Raising a lower bound for paired electrons, a few operators at a time: 6 electrons in 5 orbitals of TiCl₄ with its Ti–Cl2, Ti–Cl3, Ti–Cl4 and Ti–Cl5 bonds stretched to 4.45 Å

TiCl₄, tetrahedral at the metal, with its Ti–Cl2, Ti–Cl3, Ti–Cl4 and Ti–Cl5 bonds stretched from 2.25 to 4.45 Å. We keep 6 electrons in 5 localized RHF/def2-SVP orbitals, and freeze the other 84. Filled in the mean field: 1 = σ(Ti–Cl2), 2 = p(Cl2), 3 = p′(Cl2). Empty: 4 = dz²(Ti), 5 = σ*(Ti–Cl2).

We keep only the states in which every orbital is empty or holds a pair (seniority zero), so that each orbital is a pseudospin. Let b_p remove the pair from orbital p, and n_p = b_p†b_p. Operators on different orbitals commute, b_p b_p = 0 and b_p b_p† = 1 − n_p. Then H = Σ ε_p n_p + Σ_(p<q) [V_pq n_p n_q + K_pq (b_p†b_q + b_q†b_p)], where ε is the energy of a pair, V the repulsion of two pairs and K the exchange integral. It is defined by these rounded values, in millihartree, and any others are zero.
ε1 = −3817, ε2 = −4603, ε3 = −4603, ε4 = −1468, ε5 = −2757
V12 = 1368, V13 = 1368, V14 = 1006, V15 = 858, V23 = 1827, V24 = 471, V25 = 913, V34 = 471, V35 = 913, V45 = 1538
K12 = 19, K13 = 19, K14 = 6, K15 = 160, K23 = 30, K25 = 10, K35 = 10, K45 = 12

E₀ is the lowest energy of this H for 3 pairs. Leaving out states can only raise the energy, so a lower bound for this H is not one for the whole active space. ⟨H⟩ is linear in the moments, the expectation values of normal-ordered products. As H is real, we can take the state to be real, so that a product and its adjoint have the same moment. Minimizing ⟨H⟩ over all values of the moments that meet a chosen set of necessary conditions is a semidefinite program, and gives a lower bound (the moment or sum-of-squares hierarchy, or bootstrap).

The conditions that we impose are:
- Products of occupations have the moments of some probability distribution over determinants with 3 pairs. Any other moment has the box bounds ±0.5.
- The square O†O has ⟨O†O⟩ ≥ 0 for every real combination O of the operators in a chosen basis, so that their moment matrix ⟨A†B⟩ is positive semidefinite. The basis can hold products of b, b† and n on up to two orbitals. The matrix has a block for each change in the number of pairs: b (with nb), b† (with nb†), b†b (with 1, n and nn), bb and b†b†. A moment enters the program when it first appears in H or in a condition, so a larger basis can bring new unknowns. So we test a candidate on the known part of its matrix, leaving out the operators whose products with it are new moments.

This H is small enough to diagonalize, so we do that first. To make a trial state, we take the main kets of the exact lowest state, and optimize and round their amplitudes. This trial state, which we don't normalize, gives an upper bound. Its kets list the orbitals that hold a pair.
ψ = 10|1 2 3⟩ − 6|2 3 5⟩
Its energy is U ≈ −8561.471, and its correlation energy, counted from its first ket, is 101. The orbitals hold 1.47, 2.00, 2.00, 0.00 and 0.53 electrons. By the gap we mean U minus the lower bound, and by a gain or loss a rise or fall of the lower bound. We also use E₀ to judge our progress and decide when to stop.

We start with an empty basis. The bound is then −8726.0.

At each step we look for single operators or small groups that would rule out the current minimizer, and shortlist them, mainly by cheap estimates that use ψ. We try each candidate by solving again, and keep the one that raises the bound most per operator. Those that we show or work through are picked afterwards: the winner, and a sample that favours large gains and violations. Choices are made before rounding, and ties or very near ties are broken arbitrarily. Gains, losses and computed bounds follow from the rounded gaps, so a very small gain or loss shows as zero. Moments, matrix entries, weights and other diagnostics are each rounded from unrounded values, so they can disagree in the last digits, or show as zero when small. Numbers are computed in floating point unless they are called proved. Proved bounds are rounded outwards, and the windows between them come from the printed numbers, as do percentages. By the minimizer we mean the optimal moments, taken near their analytic centre if they aren't unique.

The dual solution is a certificate: it writes ⟨H⟩ as the bound plus nonnegative terms, such as weighted squares. A term's slack is its value in ψ, so the slacks add up to the gap and show where the bound, or ψ, falls short. In a tight certificate, an operator's square can therefore have a large weight only if the operator nearly annihilates ψ. A certificate's split into squares isn't unique, so squares that we quote in different places can come from different splits.

Step 1. The gap is 164.5. We try 22 candidates, and show 11.
Terms with most slack, taking at most one from each block: 150⟨n2n3n5⟩ has 40; 60(0.5 + ⟨b2†b3⟩) has 30.
(a) The minimizer has ⟨b2†b3⟩ = −0.5 (0.00 in ψ; coefficient 60 in ⟨H⟩, counting every term with this moment), ⟨n2⟩ = 1, ⟨n3⟩ = 1 and ⟨n2n3⟩ = 1. For O = n2b3† + n3b2†,
⟨O†O⟩ = [⟨n2⟩ − ⟨n2n3⟩] + [⟨n3⟩ − ⟨n2n3⟩] + 2⟨b2†b3⟩ = 0.00 + 0.00 − 1.00 = −1.00, against 0 in ψ.
Adding n2b3† and n3b2† would constrain ⟨b2†b3⟩, whose box-bound term has slack 30. They gain 30.0.
(b) The minimizer has ⟨n5⟩ = 0 (0.26 in ψ), ⟨n1⟩ = 1, ⟨n1n5⟩ = 0 and ⟨b1†b5⟩ = −0.5. For O = b1†b5 + 0.4 n1,
⟨O†O⟩ = [⟨n5⟩ − ⟨n1n5⟩] + 0.16⟨n1⟩ + 0.8⟨b1†b5⟩ = 0.00 + 0.16 − 0.40 = −0.24, against 0.029 in ψ.
Adding n1 and b1†b5 would constrain ⟨b1†b5⟩, whose box-bound term has slack 19. They gain 58.3.
Gains from other candidates: b5†b1 and n5 → 58.3; b1, b4 and b5 → 76.3; b1 and b5 → 58.3; b1†, b2† and b3† → 68.0; b1†, b2† and b5† → 87.3; b1† and n1b5† → 58.3; b2†, n2b3† and n3b2† → 30.0; b5† and n5b1† → 58.3; n1b5† and n5b1† → 58.3.
We keep n1 and b1†b5. To see why b1†b5 and n1 go together, note that b1†b5|2 3 5⟩ = n1|1 2 3⟩. These kets have amplitudes −6 and 10 in ψ, so they cancel in b1†b5 + 0.6 n1. Its square averages to 0 in ψ, against 0.26 for b1†b5 alone. The new certificate has n1 in the square of b1†b5 + 0.64 n1, with weight 252, and its cross terms with n1 supply all of the coefficient 320 of ⟨b1†b5⟩ in ⟨H⟩.

Step 2. The gap is 106.2. We try 22 candidates, and show 9.
Terms with most slack: 60(0.5 + ⟨b2†b3⟩) has 30; 38(0.5 + ⟨b1†b2⟩) has 19.
(a) The minimizer has ⟨b2†b3⟩ = −0.5 (0.00 in ψ; coefficient 60 in ⟨H⟩), ⟨b2†b5⟩ = −0.5 (0.00 in ψ; coefficient 20 in ⟨H⟩), ⟨b3†b5⟩ = −0.5 (0.00 in ψ; coefficient 20 in ⟨H⟩), ⟨n2⟩ = 1, ⟨n3⟩ = 1 and ⟨n5⟩ = 0.29. For O = b2† + b3† + 0.7 b5†,
⟨O†O⟩ = [1 − ⟨n2⟩] + [1 − ⟨n3⟩] + 0.49[1 − ⟨n5⟩] + 2⟨b2†b3⟩ + 1.4⟨b2†b5⟩ + 1.4⟨b3†b5⟩ = 0.00 + 0.00 + 0.35 − 1.00 − 0.70 − 0.70 = −2.05, against 0.36 in ψ.
Adding b2†, b3† and b5† would constrain ⟨b2†b3⟩, ⟨b2†b5⟩ and ⟨b3†b5⟩, whose box-bound terms have slack 30 + 10 + 10 = 50. They gain 49.6.
(b) The minimizer has ⟨b1†b2⟩ = −0.5 (0.00 in ψ; coefficient 38 in ⟨H⟩), ⟨n1⟩ = 0.71, ⟨n1n2⟩ = 0.71 and ⟨n2n3⟩ = 1. For O = b2†b1 + b3†b2 + 0.7,
⟨O†O⟩ = [⟨n1⟩ − ⟨n1n2⟩] + [⟨n2⟩ − ⟨n2n3⟩] + 0.49 + 1.4⟨b1†b2⟩ + 1.4⟨b2†b3⟩ = 0.00 + 0.00 + 0.49 − 0.70 − 0.70 = −0.91, against 0.49 in ψ.
Adding the constant, b2†b1 and b3†b2 would bring in the new moments ⟨n1b2†b3⟩ and ⟨b1†b2†b3b5⟩, and constrain ⟨b2†b3⟩ and ⟨b1†b2⟩, whose box-bound terms have slack 30 + 19 = 49. They gain 46.8, though none of them helps alone.
Gains from other candidates: the constant, b2†b3 and b3†b1 → 46.8; b1†b2 → 7.5; b1†b4 → 6.0; b3†b2, n3 and n2n3 → 30.0; b1†, b2† and b3† → 67.5; b1†, b2† and b5† → 29.0; b3† and n3b2† → 30.0.
We keep b1†, b2† and b3†.

Step 3. The gap is 38.7. We try 22 candidates, and show 10.
Slack in each block or other part of the certificate, leaving out any that rounds to zero: box bounds 38.0, b†b 0.3, b† 0.4.
Terms with most slack: 24(0.5 + ⟨b4†b5⟩) has 12; 20(0.5 + ⟨b2†b5⟩) has 10.
(a) The minimizer has ⟨b4†b5⟩ = −0.5 (0.00 in ψ; coefficient 24 in ⟨H⟩), ⟨b1†b4⟩ = −0.5 (0.00 in ψ; coefficient 12 in ⟨H⟩), ⟨n1⟩ = 0.71, ⟨n4⟩ = 0, ⟨n5⟩ = 0.29 and ⟨b1†b5⟩ = −0.45. For O = b4 + 0.8 b5 + 0.6 b1,
⟨O†O⟩ = ⟨n4⟩ + 0.64⟨n5⟩ + 0.36⟨n1⟩ + 1.6⟨b4†b5⟩ + 1.2⟨b1†b4⟩ + 0.96⟨b1†b5⟩ = 0.00 + 0.19 + 0.26 − 0.80 − 0.60 − 0.43 = −1.38, against 0.01 in ψ.
Adding b1, b4 and b5 would constrain ⟨b4†b5⟩ and ⟨b1†b4⟩, whose box-bound terms have slack 12.0 + 6.0 = 18.0. They gain 18.0.
(b) The minimizer has ⟨b2†b5⟩ = −0.5 (0.00 in ψ; coefficient 20 in ⟨H⟩), ⟨n2n5⟩ = 0.29 and ⟨n4n5⟩ = 0. For O = b2†b5 + b5†b4 + 0.7,
⟨O†O⟩ = [⟨n5⟩ − ⟨n2n5⟩] + [⟨n4⟩ − ⟨n4n5⟩] + 0.49 + 1.4⟨b2†b5⟩ + 1.4⟨b4†b5⟩ = 0.00 + 0.00 + 0.49 − 0.70 − 0.70 = −0.91, against 0.49 in ψ.
Adding the constant, b2†b5 and b5†b4 would bring in the new moments ⟨n1b2†b5⟩, ⟨n1b4†b5⟩ and ⟨n5b1†b2⟩, and constrain ⟨b4†b5⟩ and ⟨b2†b5⟩, whose box-bound terms have slack 12.0 + 10.0 = 22.0. They gain 21.3, though none of them helps alone.
Gains from other candidates: the constant, b2†b5 and b5†b3 → 10.3; b1†b4 → 6.0; b5†b4 and n5 → 11.9; b4 and b5 → 11.9; b4† and n4b5† → 11.8; b5† → 20.4; n1b4† → 0.5; n2b5† and n5b2† → 9.4.
We keep b5†. Note that b1†|2 3 5⟩ = b5†|1 2 3⟩. These kets have amplitudes −6 and 10 in ψ, so they cancel in b1† + 0.6 b5†. Its square averages to 0 in ψ, against 0.26 for b1† alone. The new certificate has b5† in the square of b1† + 0.64 b5† + 0.06 b2† + 0.06 b3†, with weight 252, and its cross terms with b5† supply all of the coefficient 320 of ⟨b1†b5⟩ in ⟨H⟩.

Step 4. The gap is 18.25. We try 22 candidates, and show 11.
Slack by part: box bounds 18.0, b† 0.3.
Terms with most slack: 24(0.5 + ⟨b4†b5⟩) has 12.0; 12(0.5 + ⟨b1†b4⟩) has 6.0.
(a) The minimizer has ⟨b4†b5⟩ = −0.5 (0.00 in ψ; coefficient 24 in ⟨H⟩), ⟨n4⟩ = 0, ⟨n5⟩ = 0.29 and ⟨n4n5⟩ = 0. For O = b5†b4 + 0.8 n5,
⟨O†O⟩ = [⟨n4⟩ − ⟨n4n5⟩] + 0.64⟨n5⟩ + 1.6⟨b4†b5⟩ = 0.00 + 0.19 − 0.80 = −0.61, against 0.17 in ψ.
Adding b5†b4 and n5 would bring in the new moment ⟨n1b4†b5⟩, and constrain ⟨b4†b5⟩, whose box-bound term has slack 12.0. They gain 11.94, though neither helps alone.
(b) The minimizer has ⟨b1†b4⟩ = −0.5 (0.00 in ψ; coefficient 12 in ⟨H⟩), ⟨n1⟩ = 0.71 and ⟨b1†b5⟩ = −0.45. For O = b1† + 0.7 b5† + 0.6 b4†,
⟨O†O⟩ = [1 − ⟨n1⟩] + 0.49[1 − ⟨n5⟩] + 0.36[1 − ⟨n4⟩] + 1.4⟨b1†b5⟩ + 1.2⟨b1†b4⟩ + 0.84⟨b4†b5⟩ = 0.29 + 0.35 + 0.36 − 0.63 − 0.60 − 0.42 = −0.65, against 0.37 in ψ.
Adding b4† would bring in the new moments ⟨b2†b4⟩ and ⟨b3†b4⟩, and constrain ⟨b4†b5⟩ and ⟨b1†b4⟩, whose box-bound terms have slack 12.0 + 6.0 = 18.0. It gains 9.68.
(c) The minimizer has ⟨n1n4⟩ = 0. For O = b1†b4 + 0.5 n1,
⟨O†O⟩ = [⟨n4⟩ − ⟨n1n4⟩] + 0.25⟨n1⟩ + ⟨b1†b4⟩ = 0.00 + 0.18 − 0.50 = −0.32, against 0.18 in ψ.
Adding b1†b4 would bring in the new moment ⟨n1b4†b5⟩, and constrain ⟨b4†b5⟩ and ⟨b1†b4⟩, whose box-bound terms have slack 12.0 + 6.0 = 18.0. It gains 6.00.
Gains from other candidates: the constant, b4†b1 and n4 → 5.96; the constant, b4†b1 and b5†b4 → 12.55; the constant, n4 and b4†b5 → 11.94; the constant, b4†b5 and n3n5 → 1.06; n4 and b4†b5 → 11.94; b1, b4 and b5 → 18.00; b4 and b5 → 11.94; b4†, n4b5† and n5b4† → 17.80.
We keep b4†. The new certificate has b4† in the square of b1† + 0.64 b5† + 0.024 b4†, with weight 250, and its cross terms with b4† supply all of the coefficient 12 of ⟨b1†b4⟩ in ⟨H⟩.

Step 5. The gap is 8.57. We try 22 candidates, and show 11.
(a) The minimizer has ⟨b4†b5⟩ = −0.5 (0.00 in ψ; coefficient 24 in ⟨H⟩), ⟨n4⟩ = 0 and ⟨n4n5⟩ = 0. For O = n4b5† + 0.4 b4†,
⟨O†O⟩ = [⟨n4⟩ − ⟨n4n5⟩] + 0.16[1 − ⟨n4⟩] + 0.8⟨b4†b5⟩ = 0.00 + 0.16 − 0.40 = −0.24, against 0.16 in ψ.
Adding n4b5† would bring in the new moments ⟨n4b1†b5⟩, ⟨n4b2†b5⟩ and ⟨n4b3†b5⟩, and constrain ⟨b4†b5⟩, whose box-bound term has slack 8.2. It gains 7.97.
(b) The minimizer has ⟨n5⟩ = 0.28. For O = n4b5† + 0.8 n5b4†,
⟨O†O⟩ = [⟨n4⟩ − ⟨n4n5⟩] + 0.64[⟨n5⟩ − ⟨n4n5⟩] + 1.6⟨b4†b5⟩ = 0.00 + 0.18 − 0.80 = −0.62, against 0.17 in ψ.
Adding n4b5† and n5b4† would bring in 6 new moments, and constrain ⟨b4†b5⟩, whose box-bound term has slack 8.2. They gain 8.12, and separately they gain 7.97 and 0.81.
(c) The minimizer has ⟨b4†b5⟩ = −0.5 (0.00 in ψ; coefficient 24 in ⟨H⟩), ⟨n5⟩ = 0.278, ⟨n2n5⟩ = 0.278 and ⟨n4n5⟩ = 0. For O = b4†b5 − 0.6 n2n5 + 0.6,
⟨O†O⟩ = [⟨n5⟩ − ⟨n4n5⟩] + 0.36⟨n2n5⟩ + 0.36 + 1.2⟨b4†b5⟩ − 0.72⟨n2n5⟩ = 0.278 + 0.100 + 0.360 − 0.600 − 0.200 = −0.062, against 0.53 in ψ.
Adding the constant, b4†b5 and n2n5 would bring in the new moments ⟨n1b4†b5⟩ and ⟨n5b1†b4⟩, and constrain ⟨b4†b5⟩, whose box-bound term has slack 8.2. They gain 0.81, though none of them helps alone.
Gains from other candidates: the constant, b4†b1 and n4 → 6.51; the constant, b4†b5 and b5†b1 → 0.80; the constant and b5†b4 → 8.12; b1†b4 → 6.51; b5†b4 and n5 → 8.12; b1 and b4 → 6.51; b4 and b5 → 8.12; n4b1† → 6.36.
We keep n4b5†. The new certificate has n4b5† in the square of n4b5† + 0.023 b4†, with weight 350, and its cross terms with n4b5† supply 16 of the coefficient 24 of ⟨b4†b5⟩ in ⟨H⟩.

If a square averages to −v at the minimizer, forcing it up to zero should raise the bound by about kv²/2, where k is its stiffness. A new operator often gains more than that, since it allows other squares too. One extra solve gives the stiffness of every square: 1/k = gᵀ(∇²Φ)⁻¹g, where g is the gradient of that average with respect to the independent moments, and Φ = −μ Σ log det is the interior-point solver's barrier, summed over the blocks and scalar inequalities, at the central path's point with μ = gap/200. These estimates can be a poor guide, so we leave them out at steps where box bounds account for much of the gap, and out of a step's table, or its set of worked examples, if that has an estimate far above the gap.

Step 6. The gap is 0.604. We try 22 candidates, and show 7.
add | lowest eigenvector of the enlarged matrix | eigenvalue −v | eigenvector's square in ψ | k | kv²/2 | gain
1, b4†b1, b4†b5 | 0.8 b4†b5 + 0.5 b4†b1 + 0.03 | −0.0010 | 0.0014 | 180000 | 0.090 | 0.106
1, b5†b4 | b5†b4 + 0.1 b1†b5 + 0.08 | −0.0013 | 0.0017 | 94000 | 0.079 | 0.150
b4†b1, n4, b4†b5 | 0.7 n4 + 0.6 b4†b5 + 0.4 b4†b1 | −0.026 | 0.0003 | 1000 | 0.34 | 0.354
b1, b4, b5 | 0.7 b4 + 0.6 b5 + 0.4 b1 | −0.026 | 0.0003 | 1100 | 0.37 | 0.353
n4b1, n4b5 | 0.7 n4b1 − 0.7 n4b5 | −0.00030 | 0 | 1600000 | 0.072 | 0.082
n5b4† | n4b5† + 0.08 n5b4† + … | −0.0013 | 0.0017 | 87000 | 0.074 | 0.150
b1b4, b4b5 | 0.7 b1b4 − 0.7 b4b5 | −0.00030 | 0 | 1600000 | 0.072 | 0.082
We keep n5b4†. The new certificate has n5b4† in the square of n4b5† + 0.03 n5b4†, with weight 304, and its cross terms with n5b4† supply 16 of the coefficient 24 of ⟨b4†b5⟩ in ⟨H⟩.

Step 7. The gap is 0.454. We try 22 candidates, and show 10.
Slack by part: b† 0.454.
(a) The minimizer has ⟨b1†b4⟩ = −0.019 (0.000 in ψ; coefficient 12 in ⟨H⟩), ⟨b4†b5⟩ = −0.008 (0.000 in ψ; coefficient 24 in ⟨H⟩), ⟨b1†b5⟩ = −0.453 (−0.441 in ψ; coefficient 320 in ⟨H⟩), ⟨n1⟩ = 0.71, ⟨n4⟩ = 0.000, ⟨n5⟩ = 0.288, ⟨n1n4⟩ = 0, ⟨n4n5⟩ = 0 and ⟨n4b1†b5⟩ = 0.000. For O = n4 + 0.8 b4†b5 + 0.5 b4†b1,
⟨O†O⟩ = ⟨n4⟩ + 0.64[⟨n5⟩ − ⟨n4n5⟩] + 0.25[⟨n1⟩ − ⟨n1n4⟩] + 1.6⟨b4†b5⟩ + ⟨b1†b4⟩ + 0.8[⟨b1†b5⟩ − ⟨n4b1†b5⟩] = 0.000 + 0.184 + 0.178 − 0.013 − 0.019 − 0.362 = −0.032, against 0.0003 in ψ.
Adding b4†b1, n4 and b4†b5 would bring in the new moment ⟨n1b4†b5⟩, and give the enlarged matrix the lowest eigenvalue −0.017, whose eigenvector's square has stiffness 1500, which suggests a gain of 0.22. They gain 0.204, though none of them helps alone.
(b) The minimizer has ⟨n1⟩ = 0.711, ⟨n1n5⟩ = 0.000 and ⟨n5b1†b4⟩ = −0.002. For O = b5†b4 + 0.8 n5 + 0.5 b5†b1,
⟨O†O⟩ = [⟨n4⟩ − ⟨n4n5⟩] + 0.64⟨n5⟩ + 0.25[⟨n1⟩ − ⟨n1n5⟩] + 1.6⟨b4†b5⟩ + [⟨b1†b4⟩ − ⟨n5b1†b4⟩] + 0.8⟨b1†b5⟩ = 0.000 + 0.184 + 0.178 − 0.013 − 0.017 − 0.362 = −0.030, against 0.0003 in ψ.
Adding b5†b1, b5†b4 and n5 would bring in the new moment ⟨n1b4†b5⟩, and give eigenvalue −0.016 and stiffness 1400, so we expect 0.18. They gain 0.165, though none of them helps alone.
(c) The minimizer has ⟨b1†b4⟩ = −0.019 (0.000 in ψ; coefficient 12 in ⟨H⟩). For A = n4b1† and B = n1b4†,
⟨A†A⟩ = ⟨n4⟩ − ⟨n1n4⟩ = 0.00021
⟨A†B⟩ = ⟨b1†b4⟩ = −0.0190, ⟨B†B⟩ = ⟨n1⟩ − ⟨n1n4⟩ = 0.71
So O = A + 0.03B has ⟨O†O⟩ = −0.00029, against 0.00066 in ψ.
Adding n1b4† and n4b1† would bring in 5 new moments, and give eigenvalue −0.0013 and stiffness 3700, so we expect 0.003. They gain 0.005, and separately they gain 0.003 and 0.005.
Gains from other candidates: the constant, b1†b4 and n5 → 0.005; the constant, b4†b1 and b4†b5 → 0.037; the constant, b5†b1 and b5†b4 → 0.165; b1, b4 and b5 → 0.203; b4 and n5b1 → 0.002; n5b1 and n5b4 → 0.003; b1b5 and b4b5 → 0.003.
We keep b4†b1, n4 and b4†b5. The new certificate has b4†b1 in the square of n4 + 0.18 b4†b5 + 0.11 b4†b1 − 0.06 b1†b5 + …, with weight 57.

With 12 operators added, the bound is −8561.721 and the gap is 0.250. We stop here, because little is left to gain in this way.

Gains from completing one block: b†b → 0.001; b → 0.001; b† → 0.001; bb → 0.001; b†b† → 0.001.
Putting every allowed operator into the basis would leave a gap of 0.249.

To see which of the first 6 choices still matter, we take each out of the final basis in turn:
operators | gain when added | loss if removed now
n1, b1†b5 | 58.3 | 0.002
b1†, b2†, b3† | 67.5 | 87.9
b5† | 20.4 | 20.45
b4† | 9.68 | 0.001
n4b5† | 7.97 | 0.001
n5b4† | 0.150 | 0.000

For a proof in whole numbers, we take the conditions that we chose, and leave out operators or split blocks wherever that loses little. We then search for whole numbers near their sum-of-squares certificate for 4⟨H⟩, by lattice reduction and simulated annealing. Each Gram matrix Z below is given by its lower triangle. It is positive semidefinite, since in Gaussian elimination every pivot is positive, and so Σ Z_AB ⟨A†B⟩ ≥ 0.

n4: 793
b4†b5: 48 35
b4†b1: 24 22 14
b1†b5: 22 0 0 2
Pivots: 793, 32, 0.12, 1.0

b2†: 1093
b3†: 120 1092
b1†: 76 76 971
b5†: 40 40 618 394
Pivots: 1093, 1079, 961, 0.55

Subtract the averages of all these from 4⟨H⟩. For example, these coefficients of 4⟨H⟩ split as follows:
⟨b1†b2⟩: 152 = 152 (b†)
⟨b1†b3⟩: 152 = 152 (b†)
⟨b1†b4⟩: 48 = 48 (b†b)
⟨b1†b5⟩: 1280 = 44 (b†b) + 1236 (b†)
⟨b2†b3⟩: 240 = 240 (b†)
⟨b2†b5⟩: 80 = 80 (b†)
⟨b3†b5⟩: 80 = 80 (b†)
⟨b4†b5⟩: 96 = 96 (b†b)
The part of the remainder that has only occupations is −3550 − 14311⟨n1⟩ − 17319⟨n2⟩ − 17320⟨n3⟩ − 6665⟨n4⟩ − 10671⟨n5⟩ + 5472⟨n1n2⟩ + 5472⟨n1n3⟩ + 4038⟨n1n4⟩ + 3434⟨n1n5⟩ + 7308⟨n2n3⟩ + 1884⟨n2n4⟩ + 3652⟨n2n5⟩ + 1884⟨n3n4⟩ + 3652⟨n3n5⟩ + 6187⟨n4n5⟩.
Its lowest values on determinants are −34248 on n1n2n3, −34248 on n2n3n5, −33778 on n2n3n4, −33294 on n1n3n5, −33293 on n1n2n5 and −30452 on n1n3n4.
Every other moment cancels.
So E₀ ≥ −34248/4. The computed bound was −8561.721, so this shorter proof gives up 0.279.

With the trial state, we have proved −8562.000 ≤ E₀ ≤ −8561.470, a window of 0.530, or 0.52% of ψ's correlation energy. Our earlier diagonalization gave E₀ ≈ −8561.720, so the lower bound is off by 0.280 and the upper by 0.250.